Which types of cubic operator raise the lower bound

Example 1: dichlorodifluoromethane, in the valence orbitals of 6-31G

Dichlorodifluoromethane (CCl₂F₂, SMILES FC(F)(Cl)Cl, with its heavy atoms numbered from the left). Its nuclei are fixed at these points, in Å:
F1 0 1.069 −1.132
C 0 0 −0.341
F3 0 −1.069 −1.132
Cl4 −1.464 0 0.659
Cl5 1.464 0 0.659
We keep 32 electrons in 20 localized RHF/6-31G valence orbitals, freeze 26 core electrons and leave out everything beyond the span of the intrinsic atomic orbitals (built on a minimal ANO-RCC basis). Filled in Hartree–Fock: 1 = s(F1), 2 = p(F1), 3 = px(F1), 4 = σ(F1–C), 5 = σ(C–F3), 6 = σ(C–Cl4), 7 = σ(C–Cl5), 8 = s(F3), 9 = p(F3), 10 = px(F3), 11 = s(Cl4), 12 = py(Cl4), 13 = p(Cl4), 14 = s(Cl5), 15 = py(Cl5), 16 = p(Cl5). Empty: 17 = σ*(F1–C), 18 = σ*(C–F3), 19 = σ*(C–Cl4), 20 = σ*(C–Cl5).

H is the Hamiltonian in these orbitals, defined by its integrals rounded to doubles, and E₀ is its lowest singlet energy, in this finite basis and not the continuum. Energies are in millihartree, measured from the Hartree–Fock energy, rounded to −1155.54377 hartree. Hartree–Fock means the solution that our iterations reach, which need not be the lowest. Bounds are proved, rounding errors included, and other numbers are only computed. The bounds are rounded outwards, and the windows between them come from the printed numbers, as do percentages. A solve can stop short of its optimum, usually by under 0.1 millihartree, so two solves of the same program can differ slightly.

A lower bound L comes from a semidefinite program that writes H − L as a sum of squares, plus terms that vanish at this electron number and spin. The P, Q and G conditions supply the squares O†O in which O is a sum of terms a_p a_q (P), of terms a†_p a†_q (Q), or of terms a†_p a_q and a constant (G). The T2′ condition supplies (C + u)†(C + u) + (C + v)(C + v)†, whose three-body parts cancel. Here C is a sum of cubic terms a†_p a_q a_r, and u and v are sums of single annihilators. We use the doublet part of T2′, in which C has spin ½ and is a sum of terms E_pq a_r, where E_pq = a†_p↑ a_q↑ + a†_p↓ a_q↓. The dual program minimizes the energy over one- and two-electron density matrices that give the vanishing terms a zero mean and no allowed square a negative one. No real state need have these relaxed density matrices. A square's mean is a quadratic form in its coefficients, so each condition says that this form's matrix has no negative eigenvalue. To write it, we normal-order the terms with respect to Hartree–Fock, and count distinct products of spin-orbital operators as orthonormal.

An upper bound comes from a trial state, for which we try two or more choices of orbitals and starting point, suggested by a rough solve with T2′, and keep the most promising. Apart from the bound, we compute the state's second-order perturbation correction, from a random sample of its terms if there are too many to sum.

A selected-CI trial state of about 1 million determinants in natural orbitals gives E₀ ≤ −125.7, and second-order perturbation theory would lower its energy by less than 0.01. P, Q and G give E₀ ≥ −147.2, so the window between the bounds is 21.5 wide.

The whole T2′ matrix has rows for 20³ = 8000 index triples pqr. It gives E₀ ≥ −126.5, a window of 0.8. We now build it up by type, with u and v ranging over all orbitals. We sort the orbitals into classes: c = 19, 20 (most correlated, with an occupation in the trial state more than 0.04 from Hartree–Fock's); f = 1–16 (filled); e = 17, 18 (other empty). A pattern such as e†ce stands for the terms a†_p a_q a_r with p in e, one of q and r in c and the other in e, and ∗ is any orbital. Each round tries adding each of several patterns, and keeps the one that gains most per new triple. We stop after 11 rounds, or sooner if we have 94% of the whole matrix's gain or fewer than three candidates.

Before trying a change, we find the lowest and the fifth-lowest eigenvalue of the enlarged T2′ matrix at the present relaxed density matrices, in thousandths. A negative eigenvalue is a violation, and any above −0.05 is shown as 0.

We consider the patterns with at most one ∗. A round's candidates are those that hold under 45% of all triples and would add something, counting as one any that would add the same triples. If that makes 20 or more, we cut them down to those that would add at least 10% to our triples, or at least 2% of all triples. If there are more than twelve candidates, we make a quick estimate of the lowest eigenvalue with each, and try the seven with the lowest ratio of that to (new triples)^0.6, and four others at random.

Round 1. We try 11 of the 30 candidates.
pattern | new triples | lowest eigenvalue | fifth
c†ff | 512 | 0 | 0
c†f∗ | 768 | −0.9 | −0.1
f†cc | 64 | −1.5 | 0
f†c∗ | 1216 | −7.7 | −2.6
f†fe | 1024 | −3.1 | −1.9
f†e∗ | 1216 | −5.4 | −2.1
e†ff | 512 | 0 | 0
e†fe | 128 | −1.1 | 0
e†e∗ | 152 | −1.1 | 0
∗†cc | 80 | −1.7 | 0
∗†fe | 1280 | −3.1 | −2.0
Gains (here and below, from the unrounded bounds), largest first: f†e∗ 3.8, f†c∗ 3.7, ∗†fe 1.2, f†fe 0.96, ∗†cc 0.10, f†cc 0.08, c†f∗ 0.06, e†fe 0.04, e†e∗ 0.04, c†ff 0.00, e†ff 0.00.
We add f†e∗, which makes 1216 triples and gives E₀ ≥ −143.5, a window of 17.8.

Round 2, with f†e∗. We try 11 of the 16 candidates.
pattern | new triples | lowest eigenvalue | fifth
c†cf | 128 | −4.7 | −0.5
c†c∗ | 152 | −4.9 | −1.9
c†f∗ | 768 | −5.4 | −2.2
c†e∗ | 152 | −3.5 | −1.2
f†cf | 1024 | −5.0 | −3.6
f†c∗ | 1088 | −8.6 | −4.5
e†c∗ | 152 | −2.8 | −1.2
e†fe | 128 | −0.6 | −0.1
e†e∗ | 152 | −3.2 | −1.7
∗†cf | 1280 | −6.0 | −4.0
∗†fe | 256 | −1.3 | −0.8
Gains, largest first: f†c∗ 10.2, ∗†cf 7.6, f†cf 5.4, c†f∗ 4.2, c†c∗ 2.9, c†cf 2.3, e†e∗ 1.9, e†c∗ 1.6, c†e∗ 1.5, ∗†fe 0.99, e†fe 0.54.
We add c†c∗, which makes 1368 triples and gives E₀ ≥ −140.5, a window of 14.8.

Round 3, with f†e∗ and c†c∗.
pattern | new triples | lowest eigenvalue | fifth
c†ff | 512 | −2.2 | −0.8
c†f∗ | 640 | −2.3 | −1.3
f†cf | 1024 | −4.1 | −2.7
f†c∗ | 1088 | −5.6 | −3.5
e†c∗ | 152 | −2.2 | −1.1
e†ff | 512 | −2.1 | −0.3
e†f∗ | 768 | −3.2 | −0.7
e†e∗ | 152 | −2.8 | −1.4
∗†cf | 1152 | −4.3 | −2.8
∗†fe | 256 | −1.3 | −0.6
Gains, largest first: f†c∗ 9.8, ∗†cf 5.5, f†cf 5.1, e†f∗ 2.7, c†f∗ 2.2, e†c∗ 2.0, e†e∗ 1.8, c†ff 1.5, ∗†fe 1.4, e†ff 1.1.
We add e†c∗, which makes 1520 triples and gives E₀ ≥ −138.5, a window of 12.8.

Round 4, with f†e∗, c†c∗ and e†c∗. We try 11 of the 15 candidates.
pattern | new triples | lowest eigenvalue | fifth
c†ff | 512 | −3.4 | −0.7
c†ee | 8 | −0.5 | −0.1
c†e∗ | 136 | −0.6 | −0.3
f†cc | 64 | −4.4 | −0.4
f†cf | 1024 | −3.2 | −2.2
f†c∗ | 1088 | −5.2 | −2.7
e†f∗ | 640 | −2.2 | −0.7
e†ee | 8 | −1.1 | 0
e†e∗ | 136 | −1.4 | −0.4
∗†fe | 256 | −0.7 | −0.4
∗†ee | 16 | −1.1 | −0.3
Gains, largest first: f†c∗ 8.9, f†cc 5.5, f†cf 4.0, c†ff 2.0, e†f∗ 1.8, ∗†fe 0.95, e†e∗ 0.81, ∗†ee 0.50, c†e∗ 0.48, e†ee 0.33, c†ee 0.17.
We add f†cc, which makes 1584 triples and gives E₀ ≥ −133.0, a window of 7.3.

Round 5, with f†e∗, c†c∗, e†c∗ and f†cc. We try 11 of the 13 candidates.
pattern | new triples | lowest eigenvalue | fifth
c†ff | 512 | −1.0 | −0.2
c†fe | 128 | −0.2 | −0.1
c†ee | 8 | −0.5 | 0
c†e∗ | 136 | −0.8 | −0.2
f†cf | 1024 | −2.3 | −1.3
e†fe | 128 | −0.8 | −0.2
e†f∗ | 640 | −1.7 | −0.5
e†ee | 8 | −1.2 | 0
e†e∗ | 136 | −1.8 | −0.6
∗†fe | 256 | −0.8 | −0.2
∗†ee | 16 | −1.3 | −0.2
Gains, largest first: f†cf 3.4, e†f∗ 1.2, ∗†fe 0.84, e†e∗ 0.76, c†ff 0.67, ∗†ee 0.66, e†fe 0.59, c†e∗ 0.53, e†ee 0.39, c†ee 0.28, c†fe 0.26.
We add e†ee, which makes 1592 triples and gives E₀ ≥ −132.6, a window of 6.9.

Round 6, with f†e∗, c†c∗, e†c∗, f†cc and e†ee.
pattern | new triples | lowest eigenvalue | fifth
c†ff | 512 | −1.0 | −0.3
c†fe | 128 | −0.2 | −0.1
c†f∗ | 640 | −1.1 | −0.3
c†ee | 8 | −0.5 | 0
c†e∗ | 136 | −0.7 | −0.1
f†cf | 1024 | −2.3 | −1.2
e†ff | 512 | −1.3 | −0.4
e†fe | 128 | −0.3 | −0.1
e†f∗ | 640 | −1.4 | −0.4
∗†fe | 256 | −0.5 | −0.1
Gains, largest first: f†cf 3.5, c†f∗ 1.0, e†f∗ 1.0, c†ff 0.73, e†ff 0.69, ∗†fe 0.63, c†e∗ 0.52, e†fe 0.37, c†fe 0.28, c†ee 0.27.
We add c†ee, which makes 1600 triples and gives E₀ ≥ −132.3, a window of 6.6.

Round 7, with f†e∗, c†c∗, e†c∗, f†cc, e†ee and c†ee.
pattern | new triples | lowest eigenvalue | fifth
c†ff | 512 | −1.0 | −0.4
c†fe | 128 | −0.2 | −0.1
c†f∗ | 640 | −1.1 | −0.5
f†cf | 1024 | −2.3 | −1.3
e†ff | 512 | −1.2 | −0.4
e†fe | 128 | −0.3 | −0.1
e†f∗ | 640 | −1.3 | −0.4
∗†fe | 256 | −0.4 | −0.1
Gains, largest first: f†cf 3.5, c†f∗ 0.96, e†f∗ 0.95, c†ff 0.70, e†ff 0.64, ∗†fe 0.62, e†fe 0.37, c†fe 0.26.
We add f†cf, which makes 2624 triples and gives E₀ ≥ −128.9, a window of 3.2.

Round 8, with f†e∗, c†c∗, e†c∗, f†cc, e†ee, c†ee and f†cf.
pattern | new triples | lowest eigenvalue | fifth
c†ff | 512 | −0.6 | −0.1
c†fe | 128 | −0.1 | 0
c†f∗ | 640 | −0.6 | −0.2
e†ff | 512 | −0.7 | −0.2
e†fe | 128 | −0.1 | 0
e†f∗ | 640 | −0.7 | −0.2
∗†fe | 256 | −0.1 | 0
Gains, largest first: e†f∗ 0.83, c†f∗ 0.67, e†ff 0.64, c†ff 0.56, ∗†fe 0.32, e†fe 0.20, c†fe 0.12.
We add e†fe, which makes 2752 triples and gives E₀ ≥ −128.7, a window of 3.0.

Round 9, with f†e∗, c†c∗, e†c∗, f†cc, e†ee, c†ee, f†cf and e†fe.
pattern | new triples | lowest eigenvalue | fifth
c†ff | 512 | −0.6 | −0.1
c†fe | 128 | −0.1 | 0
c†f∗ | 640 | −0.6 | −0.2
e†ff | 512 | −0.6 | −0.1
Gains, largest first: c†f∗ 0.64, e†ff 0.62, c†ff 0.54, c†fe 0.11.
We add e†ff, which makes 3264 triples and gives E₀ ≥ −128.1, a window of 2.4.

Round 10, with f†e∗, c†c∗, e†c∗, f†cc, e†ee, c†ee, f†cf, e†fe and e†ff.
pattern | new triples | lowest eigenvalue | fifth
c†ff | 512 | −1.0 | −0.2
c†fe | 128 | 0 | 0
c†f∗ | 640 | −1.0 | −0.2
Gains, largest first: c†f∗ 0.84, c†ff 0.77, c†fe 0.09.
We add c†ff, which makes 3776 triples and gives E₀ ≥ −127.3, a window of 1.6.

So 47% of the triples gain 19.9 of the possible 20.7, or 96%.

Example 2: difluorocarbene, in 6-31G

The definitions and methods carry over from above, with every symbol now referring to this example.

Difluorocarbene (CF₂, SMILES F[C]F, with its heavy atoms numbered from the left). Its nuclei are fixed at these points, in Å:
F1 0 −1.036 0.197
C 0 0 −0.591
F3 0 1.036 0.197
We keep 18 electrons in 24 localized RHF/6-31G orbitals, and freeze 6 core electrons. Filled in Hartree–Fock: 1 = sp(F1), 2 = px(F1), 3 = p(F1), 4 = σ(F1–C), 5 = sp(C), 6 = σ(C–F3), 7 = sp(F3), 8 = px(F3), 9 = p(F3). Empty: 10 = σ*(F1–C), 11 = px(C), 12 = σ*(C–F3). Outer (empty, and beyond the valence shells): 13–16 = s, px, py, pz on F1; 17–20 = s, px, py, pz on C; 21–24 = s, px, py, pz on F3.

Energies are in millihartree, measured from the Hartree–Fock energy, rounded to −236.57060 hartree.

A selected-CI trial state of about 2 million determinants in localized orbitals gives E₀ ≤ −334.2, and second-order perturbation theory would lower its energy by 1.7. P, Q and G give E₀ ≥ −406.4, so the window between the bounds is 72.2 wide.

The whole T2′ matrix has rows for 24³ = 13824 index triples pqr. It gives E₀ ≥ −338.4, a window of 4.2. We now build it up by type, with u and v ranging over all orbitals. We sort the orbitals into classes: n = 1–3, 5, 7–9 (filled, on one atom); f = 4, 6 (other filled); e = 10–12 (empty valence); o = 13–24 (outer). A pattern such as o†no stands for the terms a†_p a_q a_r with p in o, one of q and r in n and the other in o, and ∗ is any orbital. Each round tries adding each of several patterns, and keeps the one that gains most.

We consider the patterns with at most one ∗ and, since their lowest eigenvalues all look small beside the whole matrix's gain, also those with two ∗. If there are more than twelve candidates, we make a quick estimate of the lowest eigenvalue with each, and try the seven with the lowest estimates, and four others at random.

Round 1. We try 11 of the 71 candidates.
pattern | new triples | lowest eigenvalue | fifth
n†n∗ | 2009 | −4.9 | −2.9
n†e∗ | 945 | −6.1 | −1.4
e†no | 504 | −1.0 | −0.5
e†e∗ | 405 | −0.2 | 0
e†o∗ | 1296 | −1.1 | −0.9
∗†ne | 1008 | −4.7 | −1.5
∗†ee | 216 | −0.4 | 0
n†∗∗ | 4032 | −21.4 | −8.7
∗†f∗ | 2208 | −4.5 | −3.1
e†∗∗ | 1728 | −6.3 | −2.5
∗†e∗ | 3240 | −15.1 | −7.7
Gains (here and below, from the unrounded bounds), largest first: ∗†e∗ 14.1, n†∗∗ 12.4, ∗†f∗ 3.4, e†∗∗ 2.7, n†n∗ 1.3, n†e∗ 0.83, ∗†ne 0.26, e†o∗ 0.10, e†no 0.05, e†e∗ 0.00, ∗†ee 0.00.
We add ∗†e∗, which makes 3240 triples and gives E₀ ≥ −392.3, a window of 58.1.

Round 2, with ∗†e∗. We try 11 of the 32 candidates.
pattern | new triples | lowest eigenvalue | fifth
n†n∗ | 1715 | −8.9 | −5.5
n†oo | 1008 | −6.3 | −4.8
n†o∗ | 2520 | −7.6 | −5.5
e†o∗ | 1080 | −3.4 | −2.2
o†fo | 576 | −2.9 | −1.0
o†o∗ | 4320 | −7.7 | −5.3
∗†nn | 1176 | −7.6 | −5.7
∗†no | 4032 | −8.5 | −5.8
∗†oo | 3456 | −8.2 | −5.7
n†∗∗ | 3087 | −14.8 | −9.1
e†∗∗ | 1323 | −7.4 | −4.5
Gains, largest first: o†o∗ 25.5, ∗†no 25.0, n†∗∗ 24.1, ∗†oo 22.5, n†o∗ 20.6, ∗†nn 15.9, n†oo 13.8, e†∗∗ 11.6, n†n∗ 10.3, e†o∗ 6.5, o†fo 4.7.
We add o†o∗, which makes 7560 triples and gives E₀ ≥ −366.8, a window of 32.6.

Round 3, with ∗†e∗ and o†o∗. We try 11 of the 28 candidates.
pattern | new triples | lowest eigenvalue | fifth
n†nn | 343 | −3.6 | −1.3
n†no | 1176 | −1.4 | −0.9
n†n∗ | 1715 | −5.1 | −2.3
n†o∗ | 2520 | −2.8 | −1.7
e†no | 504 | −0.7 | −0.4
e†n∗ | 735 | −2.5 | −0.9
o†nn | 588 | −1.4 | −1.1
o†nf | 336 | −0.6 | −0.2
∗†nn | 1176 | −4.0 | −2.3
n†∗∗ | 3087 | −7.5 | −3.3
e†∗∗ | 1323 | −2.7 | −1.1
Gains, largest first: n†∗∗ 12.4, ∗†nn 10.0, n†o∗ 8.9, n†n∗ 7.4, e†∗∗ 5.9, e†n∗ 4.8, o†nn 4.1, n†no 3.5, n†nn 3.3, e†no 2.0, o†nf 1.5.
We add n†∗∗, which makes 10647 triples and gives E₀ ≥ −354.4, a window of 20.2.

Round 4, with ∗†e∗, o†o∗ and n†∗∗. We try 11 of the 19 candidates.
pattern | new triples | lowest eigenvalue | fifth
f†no | 336 | −0.1 | −0.1
f†n∗ | 490 | −0.2 | −0.1
e†n∗ | 735 | −1.3 | −0.4
e†oo | 432 | −0.1 | 0
e†o∗ | 1080 | −0.6 | −0.3
o†nn | 588 | −0.4 | −0.3
o†nf | 336 | −0.3 | −0.1
o†n∗ | 924 | −0.7 | −0.5
∗†nn | 833 | −1.4 | −0.5
∗†f∗ | 784 | −0.9 | −0.4
e†∗∗ | 1323 | −1.5 | −0.5
Gains, largest first: ∗†nn 5.0, e†∗∗ 5.0, o†n∗ 4.6, e†n∗ 4.0, ∗†f∗ 3.9, e†o∗ 2.8, o†nn 2.6, f†n∗ 1.1, o†nf 0.98, f†no 0.53, e†oo 0.53.
We add ∗†nn, which makes 11480 triples and gives E₀ ≥ −349.4, a window of 15.2.

Round 5, with ∗†e∗, o†o∗, n†∗∗ and ∗†nn. We try 11 of the 16 candidates.
pattern | new triples | lowest eigenvalue | fifth
f†n∗ | 392 | −0.1 | −0.1
e†no | 504 | −0.3 | −0.2
e†n∗ | 588 | −0.5 | −0.4
e†o∗ | 1080 | −0.5 | −0.2
o†nf | 336 | −0.3 | −0.2
o†f∗ | 384 | −0.4 | −0.2
∗†nf | 476 | −0.8 | −0.8
∗†no | 840 | −0.4 | −0.2
f†∗∗ | 784 | −0.4 | −0.3
∗†f∗ | 784 | −1.5 | −0.9
e†∗∗ | 1176 | −0.7 | −0.5
Gains, largest first: ∗†f∗ 9.5, ∗†nf 6.9, e†∗∗ 3.8, e†n∗ 3.0, o†f∗ 2.6, o†nf 2.3, f†∗∗ 2.2, e†o∗ 1.9, ∗†no 1.6, e†no 1.2, f†n∗ 0.62.
We add ∗†f∗, which makes 12264 triples and gives E₀ ≥ −339.9, a window of 5.7.

So 89% of the triples gain 66.5 of the possible 68.0, or 98%.

Example 3: allyl chloride, in the valence orbitals of 6-31G

The definitions and methods carry over from above, with every symbol now referring to this example.

Allyl chloride (C₃H₅Cl, SMILES C=CCCl, with its heavy atoms numbered from the left). Its nuclei are fixed at these points, in Å:
C1 0.282 −0.266 −2.173
C2 −0.473 −0.02 −1.118
C3 −0.023 0.785 0.049
Cl 0.077 −0.271 1.503
H5 −0.073 −0.857 −2.999
H6 1.284 0.122 −2.257
H7 −1.472 −0.426 −1.043
H8 −0.737 1.571 0.298
H9 0.97 1.205 −0.104
We keep 24 electrons in 21 localized RHF/6-31G valence orbitals, freeze 16 core electrons and leave out everything beyond the span of the intrinsic atomic orbitals (built on a minimal ANO-RCC basis). Filled in Hartree–Fock: 1 = σ(C1–C2), 2 = π(C1–C2), 3 = σ(C1–H5), 4 = σ(C1–H6), 5 = σ(C2–C3), 6 = σ(C2–H7), 7 = σ(C3–Cl), 8 = σ(C3–H8), 9 = σ(C3–H9), 10 = s(Cl), 11 = p(Cl), 12 = p′(Cl). Empty: 13 = σ*(C1–C2), 14 = π*(C1–C2), 15 = σ*(C1–H5), 16 = σ*(C1–H6), 17 = σ*(C2–C3), 18 = σ*(C2–H7), 19 = σ*(C3–Cl), 20 = σ*(C3–H8), 21 = σ*(C3–H9).

Energies are in millihartree, measured from the Hartree–Fock energy, rounded to −575.90542 hartree.

A selected-CI trial state of about 2 million determinants in localized orbitals gives E₀ ≤ −216.4, and second-order perturbation theory would lower its energy by 0.14. P, Q and G give E₀ ≥ −290.6, so the window between the bounds is 74.2 wide.

The whole T2′ matrix has rows for 21³ = 9261 index triples pqr. It gives E₀ ≥ −218.3, a window of 1.9. We now build it up by type, with u and v ranging over all orbitals. We sort the orbitals into classes: c = 2, 14 (most correlated, with an occupation in the trial state more than 0.06 from Hartree–Fock's); f = 1, 3–12 (other filled); e = 13, 15–21 (other empty). A pattern such as e†ce stands for the terms a†_p a_q a_r with p in e, one of q and r in c and the other in e, and ∗ is any orbital. Each round tries adding each of several patterns, and keeps the one that gains most per new triple.

We consider the patterns with at most one ∗. If there are more than twelve candidates, we make a quick estimate of the lowest eigenvalue with each, and try the seven with the lowest ratio of that to (new triples)^0.6, and four others at random.

Round 1. We try 11 of the 33 candidates.
pattern | new triples | lowest eigenvalue | fifth
c†ce | 64 | 0 | 0
c†c∗ | 160 | −4.1 | −0.9
c†f∗ | 682 | −6.6 | −5.0
f†cc | 44 | 0 | 0
f†ee | 704 | −17.9 | −7.7
f†e∗ | 2992 | −20.6 | −10.8
e†ff | 968 | −16.0 | −6.9
e†fe | 1408 | −10.1 | −7.3
e†f∗ | 2728 | −19.6 | −11.3
∗†cc | 84 | −2.5 | 0
∗†ee | 1344 | −19.5 | −9.0
Gains (here and below, from the unrounded bounds), largest first: f†e∗ 27.4, e†f∗ 27.3, ∗†ee 16.8, e†fe 15.4, e†ff 13.9, f†ee 13.6, c†f∗ 3.4, c†c∗ 0.19, ∗†cc 0.08, c†ce 0.01, f†cc 0.01.
We add f†ee, which makes 704 triples and gives E₀ ≥ −277.0, a window of 60.6.

Round 2, with f†ee. We try 11 of the 28 candidates.
pattern | new triples | lowest eigenvalue | fifth
c†cf | 88 | −3.6 | −2.2
c†c∗ | 160 | −9.0 | −7.0
c†ee | 128 | −3.7 | −1.1
c†e∗ | 544 | −10.0 | −6.5
f†cf | 484 | −3.5 | −2.5
f†ce | 352 | −7.8 | −2.0
f†f∗ | 3751 | −12.3 | −10.3
e†cf | 352 | −1.5 | −0.2
e†fe | 1408 | −12.4 | −9.0
∗†cc | 84 | −5.7 | −2.1
∗†ce | 672 | −11.8 | −7.4
Gains, largest first: e†fe 20.5, f†f∗ 17.3, ∗†ce 14.6, c†c∗ 14.0, c†e∗ 13.5, c†cf 3.6, f†ce 3.0, ∗†cc 2.6, c†ee 1.8, e†cf 0.74, f†cf 0.72.
We add c†c∗, which makes 864 triples and gives E₀ ≥ −263.0, a window of 46.6.

Round 3, with f†ee and c†c∗. We try 11 of the 25 candidates.
pattern | new triples | lowest eigenvalue | fifth
c†ff | 242 | −5.4 | −0.4
c†ee | 128 | −5.8 | −2.0
c†e∗ | 480 | −8.3 | −3.6
f†ce | 352 | −9.5 | −2.5
f†c∗ | 880 | −12.5 | −5.7
f†ff | 1331 | −9.2 | −6.7
f†e∗ | 2288 | −11.3 | −8.9
e†ce | 256 | −5.1 | −2.6
e†c∗ | 640 | −8.0 | −5.1
e†ff | 968 | −5.4 | −3.2
∗†ce | 608 | −11.4 | −4.6
Gains, largest first: f†e∗ 16.3, f†c∗ 9.9, e†ff 9.0, f†ff 7.1, ∗†ce 5.8, f†ce 4.5, c†e∗ 4.1, e†c∗ 3.7, c†ee 2.5, e†ce 0.93, c†ff 0.56.
We add c†ee, which makes 992 triples and gives E₀ ≥ −260.5, a window of 44.1.

Round 4, with f†ee, c†c∗ and c†ee. We try 11 of the 22 candidates.
pattern | new triples | lowest eigenvalue | fifth
c†ff | 242 | −4.0 | −0.4
f†ce | 352 | −8.7 | −2.8
f†c∗ | 880 | −11.9 | −5.5
f†ff | 1331 | −9.0 | −6.8
e†ce | 256 | −4.0 | −2.4
e†ff | 968 | −5.7 | −3.4
e†fe | 1408 | −11.3 | −9.0
e†ee | 512 | −6.4 | −3.8
∗†cf | 836 | −5.6 | −2.4
∗†ce | 608 | −10.7 | −4.9
∗†fe | 3696 | −13.8 | −11.9
Gains, largest first: ∗†fe 23.0, e†fe 14.8, f†c∗ 10.7, e†ff 9.3, f†ff 7.1, ∗†ce 6.6, f†ce 5.2, e†ee 3.4, ∗†cf 2.0, e†ce 0.97, c†ff 0.58.
We add f†ce, which makes 1344 triples and gives E₀ ≥ −255.3, a window of 38.9.

Round 5, with f†ee, c†c∗, c†ee and f†ce. We try 11 of the 19 candidates.
pattern | new triples | lowest eigenvalue | fifth
c†ff | 242 | −4.1 | −0.2
c†fe | 352 | −5.0 | −4.2
c†f∗ | 594 | −6.2 | −5.1
f†c∗ | 528 | −9.5 | −2.6
f†fe | 1936 | −8.4 | −7.0
e†ce | 256 | −5.5 | −3.6
e†c∗ | 640 | −7.7 | −4.9
e†fe | 1408 | −11.4 | −9.0
e†ee | 512 | −6.3 | −3.9
∗†cf | 836 | −4.9 | −2.4
∗†fe | 3696 | −14.1 | −12.0
Gains, largest first: ∗†fe 21.7, e†fe 13.1, f†fe 11.1, f†c∗ 5.5, e†ee 3.3, e†c∗ 3.1, c†f∗ 2.8, c†fe 2.1, e†ce 1.4, ∗†cf 1.4, c†ff 0.31.
We add f†c∗, which makes 1872 triples and gives E₀ ≥ −249.8, a window of 33.4.

Round 6, with f†ee, c†c∗, c†ee, f†ce and f†c∗. We try 11 of the 17 candidates.
pattern | new triples | lowest eigenvalue | fifth
c†fe | 352 | −4.2 | −1.9
f†ff | 1331 | −8.8 | −6.6
e†cc | 32 | −1.4 | −0.3
e†cf | 352 | −1.5 | −0.3
e†ce | 256 | −5.2 | −4.1
e†c∗ | 640 | −6.8 | −5.3
e†fe | 1408 | −11.1 | −8.9
e†ee | 512 | −6.4 | −4.1
e†e∗ | 2176 | −12.2 | −10.4
∗†ff | 2541 | −9.5 | −7.7
∗†fe | 3696 | −13.8 | −11.9
Gains, largest first: ∗†fe 20.6, e†e∗ 16.7, ∗†ff 16.1, e†fe 12.7, e†c∗ 4.9, f†ff 4.4, e†ee 3.7, e†ce 2.9, c†fe 1.3, e†cc 0.57, e†cf 0.37.
We add e†cc, which makes 1904 triples and gives E₀ ≥ −249.2, a window of 32.8.

Round 7, with f†ee, c†c∗, c†ee, f†ce, f†c∗ and e†cc. We try 11 of the 16 candidates.
pattern | new triples | lowest eigenvalue | fifth
c†ff | 242 | −0.7 | 0
c†fe | 352 | −2.8 | −1.6
f†ff | 1331 | −8.8 | −6.7
f†f∗ | 3267 | −12.8 | −10.7
e†cf | 352 | −1.3 | −0.3
e†ce | 256 | −5.4 | −4.3
e†c∗ | 608 | −6.5 | −5.1
e†ff | 968 | −7.1 | −4.0
e†fe | 1408 | −11.1 | −8.7
e†ee | 512 | −6.5 | −4.0
e†e∗ | 2176 | −12.3 | −10.2
Gains, largest first: e†e∗ 17.1, f†f∗ 15.2, e†fe 13.0, e†ff 9.8, f†ff 4.5, e†c∗ 4.3, e†ee 3.8, e†ce 3.1, c†fe 1.1, e†cf 0.39, c†ff 0.10.
We add e†ce, which makes 2160 triples and gives E₀ ≥ −246.1, a window of 29.7.

Round 8, with f†ee, c†c∗, c†ee, f†ce, f†c∗, e†cc and e†ce. We try 11 of the 14 candidates.
pattern | new triples | lowest eigenvalue | fifth
c†fe | 352 | −3.1 | −1.5
c†f∗ | 594 | −3.5 | −1.7
f†ff | 1331 | −7.3 | −5.5
f†f∗ | 3267 | −11.4 | −9.1
e†cf | 352 | −1.8 | −0.9
e†ff | 968 | −6.4 | −4.0
e†fe | 1408 | −9.1 | −7.2
e†f∗ | 2728 | −10.3 | −8.5
e†ee | 512 | −4.4 | −3.1
e†e∗ | 1920 | −10.1 | −8.1
∗†ff | 2541 | −8.6 | −7.0
Gains, largest first: e†f∗ 19.9, ∗†ff 14.4, e†e∗ 14.0, f†f∗ 13.5, e†fe 12.1, e†ff 8.2, f†ff 4.2, e†ee 3.0, c†f∗ 1.5, c†fe 1.2, e†cf 1.2.
We add e†fe, which makes 3568 triples and gives E₀ ≥ −234.0, a window of 17.6.

Round 9, with f†ee, c†c∗, c†ee, f†ce, f†c∗, e†cc, e†ce and e†fe.
pattern | new triples | lowest eigenvalue | fifth
c†ff | 242 | −0.1 | 0
c†fe | 352 | −2.2 | −0.6
c†f∗ | 594 | −2.5 | −0.9
f†ff | 1331 | −2.7 | −1.8
f†fe | 1936 | −3.7 | −2.3
f†f∗ | 3267 | −4.6 | −3.7
e†cf | 352 | −1.0 | −0.6
e†ff | 968 | −4.7 | −3.1
e†f∗ | 1320 | −5.8 | −3.3
e†ee | 512 | −2.0 | −1.3
∗†ff | 2541 | −5.8 | −4.1
∗†fe | 2288 | −3.8 | −2.6
Gains, largest first: ∗†ff 12.0, f†f∗ 7.8, e†f∗ 7.8, e†ff 6.8, ∗†fe 6.6, f†fe 6.2, f†ff 2.5, e†ee 1.9, c†f∗ 1.2, c†fe 0.95, e†cf 0.84, c†ff 0.11.
We add e†ff, which makes 4536 triples and gives E₀ ≥ −227.1, a window of 10.7.

Round 10, with f†ee, c†c∗, c†ee, f†ce, f†c∗, e†cc, e†ce, e†fe and e†ff.
pattern | new triples | lowest eigenvalue | fifth
c†ff | 242 | −0.5 | −0.1
c†fe | 352 | −0.4 | −0.2
c†f∗ | 594 | −0.7 | −0.2
f†ff | 1331 | −2.4 | −1.7
f†fe | 1936 | −2.9 | −2.0
f†f∗ | 3267 | −4.3 | −3.2
e†cf | 352 | −1.5 | −0.3
e†ee | 512 | −1.2 | −0.6
∗†ff | 1573 | −2.6 | −1.8
∗†fe | 2288 | −3.0 | −2.0
Gains, largest first: f†f∗ 6.4, ∗†ff 5.2, ∗†fe 5.0, f†fe 4.8, f†ff 4.6, e†ee 1.1, e†cf 0.94, c†f∗ 0.67, c†ff 0.46, c†fe 0.28.
We add f†ff, which makes 5867 triples and gives E₀ ≥ −222.5, a window of 6.1.

So 63% of the triples gain 68.1 of the possible 72.3, or 94%.